Barta's bound for the Heisenberg model on a 12-site fragment of the simple cubic lattice

For 12 spins 1/2, H = Σ Sᵢ·Sⱼ over 14 bonds: 1–2, 1–3, 2–5, 3–5, 4–5, 4–8, 5–6, 5–9, 7–8, 8–9, 8–10, 8–11, 10–12, 11–12. Bound the lowest energy E with total Sᶻ = 2, and the step from E to the lowest energy with Sᶻ = 3.

Bounds are rounded outwards (lower ones down, upper ones up) unless marked “about”. Errors and the step's range come from the printed bounds.

Rotating the sublattice {1,5,8,12} by π about z (Marshall) makes every exchange element −1/2, so E ≥ min Hψ/ψ for any ψ > 0 on the 495 configurations with 4 spins down. By Lieb–Mattis the ground state has spin (8 − 4)/2 = 2, so E is its energy. If a counts antiparallel bonds, ψ = 1 has Hψ/ψ = 3.5 − a. As a is at most 14 and averages 14×2×4×8/(12×11) = 224/33, −10.5 ≤ E ≤ −3.287.

Take ψ = tᵃ with t = 1.34. Exchanging an antiparallel bond's spins adds −½t^(the change in a) to the diagonal energy. The worst configuration at each a:
a | configurations | down spins of the worst | Hψ/ψ
14 | 1 | {1,5,8,12} | −3.5 − ½(4t⁻² + 2t⁻⁴ + 8t⁻⁵) ≥ −5.850
12 | 4 | {1,5,8,10} | −2.5 − ½(t² + t⁻¹ + 3t⁻² + 2t⁻³ + t⁻⁴ + 4t⁻⁵) ≥ −5.640
11 | 6 | {1,5,10,11} | −2 − ½(2t + 4t⁻² + 2t⁻³ + t⁻⁴ + 2t⁻⁵) ≥ −5.256
10 | 22 | {1,5,7,12} | −1.5 − ½(t⁴ + 2 + 2t⁻² + 2t⁻³ + t⁻⁴ + 2t⁻⁵) ≥ −5.472
9 | 32 | {1,4,5,12} | −1 − ½(t⁵ + 2 + t⁻¹ + 3t⁻² + 2t⁻³) ≥ −5.785
8 | 73 | {1,6,8,10} | −0.5 − ½(t⁴ + t² + 2 + 3t⁻¹ + t⁻²) ≥ −5.408
7 | 148 | {1,4,8,10} | −½(t⁵ + t² + 2t + 3) ≥ −5.899
6 | 105 | {1,6,7,12} | 0.5 − ½(2t⁴ + 4) ≥ −4.725
5 | 64 | {1,2,7,12} | 1 − ½(t⁵ + t⁴ + t² + 2) ≥ −4.671
4 | 34 | {1,2,10,12} | 1.5 − ½(2t⁵ + 2t²) ≥ −4.617
3 | 6 | {1,2,3,7} | 2 − ½(t⁴ + 2t³) ≥ −2.019
So E ≥ −5.899. Raising t worsens the row a = 7, and lowering it a = 14. Numerically, those values of a hold 5.9% and 35% of the true state's weight.

For comparison, H is the sum of the stars of 2 and 5 bonds around {1,5,8,12}, with the minima −(2 + 2)/4 and −(5 + 2)/4, so E ≥ −2×1 − 2×1.75 = −5.5.

The eigenvector certifies −5.29654 ≤ E ≤ −5.29653. Barta's and Rayleigh's bounds, each optimized, with parameters counted after symmetry and errors relative to that upper end:
  tᵃ (1 parameter): −5.868 (11%) and −4.804 (9.3%)
  a factor per bond and site (8 parameters): −5.424 (2.4%) and −5.082 (4.1%)
  + pairs at distance 2 (15 parameters): −5.362 (1.2%) and −5.277 (0.37%)
  + all pairs (21 parameters): −5.352 (1.0%) and −5.29573 (0.015%)
Rayleigh's best t is about 1.574, and at its unrounded value Barta's bound is about −10.6.

With 3 spins down, such functions give [−4.083, −3.956]. So by them alone the step lies between −4.083 + 5.29573 = 1.21273 and −3.956 + 5.352 = 1.396. That sector's eigenvector certifies [−3.98579, −3.98578], and the two eigenvectors narrow the difference to [1.31074, 1.31076].